Bounds from closed walks for the attractive Hubbard model on a two-dimensional net with 12-rings and three sites per cell at n = 1

Spin-½ electrons move on an infinite two-dimensional lattice with sites A, B and C in each cell. Each cell's bonds, with the far end's cell offset in brackets, are of two types:
  α: B–B(0,1), C–C(1,1), with t = 1
  β: A–B, A–C, with t = 0.5
Coordination numbers are 2 for A, and 3 for B and C.

  H = −Σ_bonds t T_ij + Σ_sites U d_i,

with T_ij = Σ_σ (c†_iσ c_jσ + h.c.), n_i = n_i↑ + n_i↓ and d_i = n_i↑ n_i↓. Here U = −3. There is n = 1 electron per site, and e is the ground-state energy per site. What do closed walks prove about e and ⟨d⟩?

Bounds are rounded outwards (lower ones down, upper ones up). Gaps come from the printed bounds, as does the percentage after “at least”, which is rounded down.

The Langer–Mattis bound. The lattice is bipartite, so averaging over particle–hole conjugation makes every ⟨n_iσ⟩ = ½. Then b_iσ = (2n_i,−σ − 1)c_iσ has {b, b†} = 1 and ⟨{c, b†}⟩ = 0, so c and b obey Pauli's principle as two orbitals would. Since d = (c†b + b†c)/4 + n_σ/2, H is quadratic in them apart from U/4 per site, and a level ε of the hopping matrix gives the block [[ε, −0.375], [−0.375, 0]] for each spin. Filling the negative levels gives
  e ≥ −0.75 − avg √(ε² + 0.5625),
where avg is the mean over that matrix's spectrum. The Fermi sea in a staggered potential ±Δ, averaged over its sign, has ⟨d_i⟩ = ¼ + m_i², m_i being its staggered shift of ⟨n_i↑⟩. With |U|m² ≥ 2Δm − Δ²/|U|,
  e ≤ −0.75 + Δ²/3 − avg √(ε² + Δ²).

At wave vector k the levels solve ε³ + (2 cos k₂ + 2 cos(k₁ + k₂))ε² − (0.5 − 2 cos k₁ − 2 cos(k₁ + 2k₂))ε − 0.5 cos k₂ − 0.5 cos(k₁ + k₂) = 0. Let w count the walks of j steps to each site, weighted by the product of their t. Then Σw², averaged over the start, is M_2j = avg ε^2j.
  From A, by j:
    1: 0.5 on B, C. Σw² = 0.5.
    2: 0.5 on C(−1,−1), B(0,−1), A, B(0,1), C(1,1). Σw² = 1.25.
    3: 1.25 on B, C; 0.5 on C(−2,−2), B(0,−2), B(0,2), C(2,2); 0.25 on A(−1,−1), A(0,−1), A(0,1), A(1,1). Σw² = 4.375.
    4: 1.875 on C(−1,−1), B(0,−1), B(0,1), C(1,1); 1.25 on A; 0.5 on C(−3,−3), B(0,−3), B(0,3), C(3,3); 0.25 on A(−2,−2), A(0,−2), A(0,2), A(2,2); 0.125 on B(−1,−1), C(0,−1), C(0,1), B(1,1). Σw² = 16.9375.
    5: 4.375 on B, C; 2.5 on 4 sites; 1 on 4 sites; 0.5 on 4 sites; 0.25 on 4 sites; 0.125 on 12 sites. Σw² = 68.71875.
    6: 7.375 on 4 sites; 4.375 on A; 3.125 on 4 sites; 1.3125 on 4 sites; 0.75 on 4 sites; 0.5 on 4 sites; 0.25 on 4 sites; 0.125 on 24 sites. Σw² = 286.53125.
  From B (and likewise C), by j:
    1: 1 on B(0,−1), B(0,1); 0.5 on A. Σw² = 2.25.
    2: 2.25 on B; 1 on B(0,−2), B(0,2); 0.5 on A(0,−1), A(0,1); 0.25 on C. Σw² = 7.625.
    3: 3.5 on B(0,−1), B(0,1); 1.25 on A; 1 on B(0,−3), B(0,3); 0.5 on A(0,−2), A(0,2); 0.25 on C(−1,−1), C(0,−1), C(0,1), C(1,1). Σw² = 28.8125.
    4: 7.625 on B; 4.75 on B(0,−2), B(0,2); 1.875 on A(0,−1), A(0,1); 1.125 on C; 1 on B(0,−4), B(0,4); 0.5 on A(0,−3), A(0,3); 0.25 on C(−2,−2), C(−1,−2), C(−1,0), C(0,−2), C(0,2), C(1,0), C(1,2), C(2,2); 0.125 on A(−1,−1), A(1,1). Σw² = 114.59375.
    5: 13.3125 on B(0,−1), B(0,1); 6 on B(0,−3), B(0,3); 4.375 on A; 2.5 on A(0,−2), A(0,2); 1.4375 on 4 sites; 1 on B(0,−5), B(0,5); 0.5 on A(0,−4), A(0,4); 0.25 on 12 sites; 0.125 on 6 sites; 0.0625 on B(−1,−1), B(1,1). Σw² ≈ 469.70.
Carried on to j = 6, this gives M_2 = (0.5 + 2 × 2.25)/3 = 5/3, M_4 = (1.25 + 2 × 7.625)/3 = 5.5, M_6 = (4.375 + 2 × 28.8125)/3 = 62/3, M_8 = 1969/24, M_10 = 8065/24 and M_12 ≈ 1405.0. Numbers marked ≈ are rounded from exact fractions, which the later steps use.

In x = ε², the square root has negative even derivatives and positive odd ones. So Gauss's quadrature overestimates its mean, and Radau's, with an extra node at x = 0, underestimates it.
  One Gauss node, at M_2: e ≥ −0.75 − √(5/3 + 0.5625) ≥ −2.2431.
  One Radau node, at M_4/M_2 = 3.3 with weight M_2²/M_4 = 50/99, and Δ = 1.1: −0.75 + 121/300 − (49/99) × 1.1 − (50/99)√(3.3 + 1.21) gives e ≤ −1.9636.
More nodes are zeros of the orthogonal polynomials P_(j+1) = εP_j − a_j P_(j−1), with a_j = 5/3, 49/30, 453/490, 125/98, 343/302, 124721/105700. An equation with ≈ has rounded coefficients, and the nodes solve the exact one. Each sum is of weight × square root, and its bound is certified from unrounded values.
  Gauss, to M_6: 98x² − 414x + 151 = 0 at 0.40322 and 3.82127; 0.63036 × 0.98271 + 0.36964 × 2.09375 ≈ 1.39339, so e ≥ −2.1434.
  Radau, to M_8, Δ = 1.11: 4x² − 22x + 23 = 0 at 1.40371 and 4.09629; 0.36232 × 1.11000 + 0.35113 × 1.62352 + 0.28655 × 2.30833 ≈ 1.63369, so e ≤ −1.9729.
  Gauss, to M_10: 604x³ − 4008x² + 6371x − 1057 = 0 at 0.18737, 2.19674 and 4.25165; 0.50112 × 0.86595 + 0.26682 × 1.66110 + 0.23206 × 2.19412 ≈ 1.38633, so e ≥ −2.1364.
  Radau, to M_12, Δ = 1.11: x³ − 7.8157x² + 17.038x − 8.5347 ≈ 0 at 0.71268, 2.75295 and 4.35008; 0.28803 × 1.11000 + 0.29481 × 1.39455 + 0.22423 × 1.99626 + 0.19293 × 2.36266 ≈ 1.63429, so e ≤ −1.9735.
Walks of 16 steps give −2.1355 ≤ e ≤ −1.9736, and of 24 or 32 steps give −2.1353 ≤ e ≤ −1.9736, in <0.1 s. By Radau's rule the lower formula is at most −2.1352.

Anderson's bound instead spreads one cell of H − μN over equivalent terms of an operator h on the sites B00 A01 B01 A02 B02 B03, numbered from 1, and takes its lowest level over all particle numbers. Sites are named by position, so B10 is site B of cell (1,0). The best weights, at μ = −1.48, round to
  h = −0.97(T_13 + T_56)/2 − 1.03 T_35 − (T_23 + T_45)/2 − 3(d_2 + d_4)/2 − 0.19(d_1 + d_6)/2 − 5.81(d_3 + d_5)/2 + 1.48(n_2 + n_4)/2 + 0.08(n_1 + n_6)/2 + 2.88(n_3 + n_5)/2.
With 0, 1, 2, … electrons the lowest levels are about 0.00, −0.38, −1.59, −1.72, −1.971, −1.87, −2.015, −1.89, −2.009, −1.78, −1.66, −0.48, −0.12. The proved minimum gives e ≥ [−2.0152 − 1.48 × 3]/3 ≥ −2.1518.
Below, U varies, and the best bounds' gap is relative to U/2 minus the upper bound.
U | Langer–Mattis | cluster | upper bound | gap
−0.75 | −1.2878 | −1.3700 | −1.2479 | 4.6%
−1.5 | −1.5497 | −1.6126 | −1.4564 | 13%
−3 | −2.1353 | −2.1518 | −1.9736 | 34%
−6 | −3.4367 | −3.3938 | −3.2654 | 48%
−12 | −6.2566 | −6.2011 | −6.1372 | 47%
The cluster is better at U = −6 and −12. At large |U| the two formulas tend to U/2 − (10/3)/|U| and U/2 − (5/3)/|U|.

At U = −3, a BCS state (on-site pair amplitudes up to 0.45) improves the upper bound to −1.9858, so at least 7% of the gap between the two 32-step bounds lies on the upper side. Thus −2.1353 ≤ e ≤ −1.9858. The lower bound comes from walks of 32 steps, by a separate certificate that is not shown. Since e is concave in U with slope ⟨d⟩, the chord to U = −0.75 gives ⟨d⟩ ≥ (−1.2878 + 1.9858)/2.25 ≥ 0.310, and that to U = −12 gives ⟨d⟩ ≤ (−1.9858 + 6.2011)/9 ≤ 0.469. Uncertified, the lower formula's slope is 0.410, and the best trial state has 0.380.